Entropy of the five-colouring problem on a three-dimensional net with coordination 6 and 7

The infinite net has sites A, B and C in each cell (x,y,z). The bonds are A–A(0,0,1), A–B, A–B(0,1,0), A–B(0,1,−1), A–C(−1,0,0), A–C(−1,0,−1), B–C, B–C(0,−1,0), B–C(0,0,−1), C–C(0,0,1) and their translates, where a bare letter means cell 0. Each site has one of the colours a, b, c, d, e, and δᵢⱼ is 1 for equal colours and 0 otherwise. The Boltzmann weight has a factor (1 − δᵢⱼ) for each bond. Z sums these weights on a box of N sites with free boundaries. Bound p = lim (ln Z)/N, the entropy per site.

Bounds are rounded outwards (lower ones down, upper ones up), and the gaps between them come from the printed numbers.

Label sublattices by x − z mod 3, and give the states a, b, c, d, e independent probabilities (1/2, 1/2, 0, 0, 0) on A₀, B₂ and C₁; (0, 0, 0, 0, 1) on A₁, B₀ and C₂; (0, 0, 1/2, 1/2, 0) on A₂, B₁ and C₀, which breaks no exclusion. No state has an entropy above p, so p ≥ 0.4620.

Order the sites by z, then y, then x, then letter, and write the weight as a product of one factor W per site, which depends on that site and on a few earlier ones, its shield. Summing over the last site turns its W into a number R(shield), and so on backwards, so each site multiplies Z by between min R and max R. Moving a positive factor from some sites in one W to their translates in another leaves p unchanged, and can make R more even. Each site is numbered 0, and its shield 1, 2, … is the first k of its list, but always includes those before the semicolon, with which it interacts.
A: C(−1,0,0), B(0,1,−1), A(0,0,−1), C(−1,0,−1); C(0,1,−1), C(0,0,−1), A(0,−1,0), C(0,−1,0), C(−1,−1,0)
B: A, C(0,−1,0), A(0,−1,0), C(0,0,−1); C(−1,−1,0), C(0,1,−1), A(1,0,−1), B(1,1,−1), C(−1,0,0)
C: B, C(0,0,−1); A, C(0,1,−1), A(1,0,−1), B(1,1,−1), C(1,1,−1), C(−1,0,0), C(0,−1,0)
Shield states are listed up to permuting the colours. States that break an exclusion within the shield cannot occur, and are left out.

With nothing moved, only the sites that interact with site 0 matter.
A: With the exclusion already obeyed on 2–3, 1–4 and 3–4, W = (1 − δ₀₁)(1 − δ₀₂)(1 − δ₀₃)(1 − δ₀₄), so R(aabc) = R(abac) = R(abcb) = 2, R(abab) = 3, R(abcd) = 1.
B: W = (1 − δ₀₁)(1 − δ₀₂)(1 − δ₀₃)(1 − δ₀₄), so R(aaaa) = 4, R(aabc) = R(abac) = R(abbc) = R(abca) = R(abcb) = R(abcc) = 2, R(abcd) = 1, and otherwise R = 3.
C: With the exclusion already obeyed on 1–2, W = (1 − δ₀₁)(1 − δ₀₂), and R = 3 always.
Hence 1 × 1 × 3 ≤ e^(3p) ≤ 3 × 4 × 3, and 0.366 ≤ p ≤ 1.195.

At k = 3, move factors from 2,3 of B to 0,3 of C.
A: With the exclusion already obeyed on 2–3, 1–4 and 3–4, W = (1 − δ₀₁)(1 − δ₀₂)(1 − δ₀₃)(1 − δ₀₄), so R(aabc) = R(abac) = R(abcb) = 2, R(abab) = 3, R(abcd) = 1.
B: W = (1 − δ₀₁)(1 − δ₀₂)(1 − δ₀₃)(1 − δ₀₄) · (3/4)^δ₂₃, so R(aaab) = R(abba) = R(abbb) = 3×3/4 = 9/4, R(aabc) = R(abac) = R(abca) = R(abcb) = R(abcc) = 2, R(abbc) = 2×3/4 = 3/2, R(abcd) = 1, and otherwise R = 3.
C: With the exclusion already obeyed on 1–2 and 1–3, W = (1 − δ₀₁)(1 − δ₀₂) · (4/3)^δ₀₃, so R(abb) = 3, R(abc) = 4/3 + 2 = 10/3.
Hence 1 × 1 × 3 ≤ e^(3p) ≤ 3 × 3 × 10/3, and 0.366 ≤ p ≤ 1.134.

Next, arbitrary moved factors are optimized for each side separately, the lower one by a local search. The upper bound is then the Markov entropy decomposition, which replaces the entropy per site by that of a site given its shield. Gaps are relative to Δ ≈ 0.740, the midpoint of the best bounds.
k | shield states | p ≥ | p ≤ | gap/Δ | time
2 | 21 | 0.366 | 1.195 | 112% | 0.06 s
3 | 22 | 0.462 | 1.124 | 89% | 0.07 s
4 | 27 | 0.462 | 1.124 | 89% | 0.06 s
5 | 72 | 0.462 | 1.005 | 73% | 0.09 s
6 | 267 | 0.536 | 0.944 | 55% | 0.1 s
7 | 979 | 0.536 | 0.938 | 54% | 0.2 s
8 | 3,876 | 0.536 | 0.917 | 51% | 0.7 s
9 | 14,918 | 0.576 | 0.904 | 44% | 11 s

Adding C(0,0,−1) for A, C(0,1,−1) for B and B(1,1,−1) for C at k = 6 divides the gap by 1.3, while adding C(0,1,−1) for C at k = 4 doesn't change it to the digits shown. The table's lower bounds first beat the product state's at k = 6. The Bethe approximation, 0.8656, is not excluded by the bounds. At k = 6, the upper bound is 1.195 with nothing moved, no better with one-site factors, 0.968 with pairs, 0.953 with triples and 0.944 with four-site factors, as with all factors.